Ground-state positivity for the transverse-field Ising model on a star with five arms

Each site has a spin ½ with Pauli matrices X, Y, Z, and a string is a product of these. Without a trial state, bound ⟨O⟩ from below in every ground state, for
  (a) H = 3Z₁Z₂ + 3Z₁Z₃ + 3Z₁Z₄ + 3Z₁Z₅ + 3Z₁Z₆ − X₁ − X₂ − X₃ − X₄ − X₅ − X₆
    O = X₄
  (b) H = −3Z₁Z₂ − 3Z₁Z₃ − 3Z₁Z₄ − 3Z₁Z₅ − 3Z₁Z₆ − 4X₁ − X₂ − X₃ − X₄ − X₅ − X₆
    O = Z₁Z₅
  (c) H = −2Z₁Z₂ − 2Z₁Z₃ − 2Z₁Z₄ − 2Z₁Z₅ − 2Z₁Z₆ − 3X₁ − 3X₂ − 3X₃ − 3X₄ − 3X₅ − 3X₆
    O = X₄
  (d) H = 2Z₁Z₂ + 2Z₁Z₃ + 2Z₁Z₄ + 2Z₁Z₅ + 2Z₁Z₆ − 5X₁ − X₂ − X₃ − X₄ − X₅ − X₆
    O = X₃

Lower bounds are rounded down. Percentages come from the rounded numbers as printed.

(a) No operator A can lower a ground state's energy E₀, so ⟨A†[H, A]⟩ = ⟨A†(H − E₀)A⟩ ≥ 0. Write Re for the Hermitian part. Take
  A₁ = Y₄ + 3iZ₄
    [H, A₁] = −6iZ₁X₄ − 2iZ₄ − 6Y₄
    Re(A₁†[H, A₁]) = −12 − 6Z₁Z₄ + 20X₄
Let W = Re(A₁†[H, A₁]), and compare it with O term by term:
operator | coefficient in W | in 20·O
X₄ | 20 | 20
Z₁Z₄ | −6 | 0
1 | −12 | 0
So 20·O = W + 12 + 6Z₁Z₄. As ⟨W⟩ ≥ 0 and no string's mean exceeds 1 in size, ⟨O⟩ ≥ (12 − 6)/20 = 3/10 = 0.3.

Numerically (uncertified) the mean is 0.320, of which the bound proves 94%.

(b) Squares have nonnegative means in any state. A commutator with H has mean 0 in any eigenstate. Take
  A₁ = 6Y₅ − 3iZ₁X₅ + 5iZ₅
    [H, A₁] = 36iZ₁X₅ − 28Y₅ + 24Y₁X₅ − 12iZ₅
    Re(A₁†[H, A₁]) = −336 + 300Z₁Z₅ + 72X₁ + 212X₅ + 120Y₁Y₅
  A₂ = 9 − 4X₁ − 5X₅ − 5iZ₁Y₅
    A₂†A₂ = 147 − 72X₁ − 90X₅ + 40X₁X₅ + 40Y₁Y₅ − 50Z₁Z₅
  i[H, Z₁Y₅]/2 = −3X₅ − 4Y₁Y₅ + Z₁Z₅, whose mean is 0
Let W = Re(A₁†[H, A₁]) + A₂†A₂ + 40(i[H, Z₁Y₅]/2):
operator | in W | in 290·O
Z₁Z₅ | 300 − 50 + 40 = 290 | 290
X₁ | 72 − 72 = 0 | 0
X₅ | 212 − 90 + 40·(−3) = 2 | 0
Y₁Y₅ | 120 + 40 + 40·(−4) = 0 | 0
X₁X₅ | 40 | 0
1 | −336 + 147 = −189 | 0
So 290·O = W + 189 − 2X₅ − 40X₁X₅. Thus ⟨O⟩ ≥ (189 − 2 − 40)/290 = 147/290 ≥ 0.5068.

Numerically the mean is 0.901, of which the bound proves 56%.

(c) Take
  A₁ = 9Z₄ − 7iY₄
    [H, A₁] = 28Z₁X₄ + 54iY₄ − 42Z₄
    Re(A₁†[H, A₁]) = −756 + 196Z₁Z₄ + 780X₄
  A₂ = 4 − 7Z₁Z₄ + 6iZ₁Y₄
    A₂†A₂ = 101 − 56Z₁Z₄ − 84X₄
Let W = 2Re(A₁†[H, A₁]) + 7A₂†A₂:
operator | in W | in 972·O
X₄ | 2·780 + 7·(−84) = 972 | 972
Z₁Z₄ | 2·196 + 7·(−56) = 0 | 0
1 | 2·(−756) + 7·101 = −805 | 0
So 972·O = W + 805. As ⟨W⟩ ≥ 0, ⟨O⟩ ≥ 805/972 ≥ 0.8281.

Numerically the mean is 0.922, of which the bound proves 90%.

(d) Take
  A₁ = 7Z₃ − 3iY₃
    [H, A₁] = −12Z₁X₃ + 14iY₃ − 6Z₃
    Re(A₁†[H, A₁]) = −84 − 36Z₁Z₃ + 116X₃
  A₂ = 9 + 10Z₁Z₃ − 5iZ₁Y₃
    A₂†A₂ = 206 + 180Z₁Z₃ − 100X₃
Let W = 5Re(A₁†[H, A₁]) + A₂†A₂:
operator | in W | in 480·O
X₃ | 5·116 − 100 = 480 | 480
Z₁Z₃ | 5·(−36) + 180 = 0 | 0
1 | 5·(−84) + 206 = −214 | 0
So 480·O = W + 214. Thus ⟨O⟩ ≥ 107/240 ≥ 0.4458.

Numerically the mean is 0.620, of which the bound proves 72%.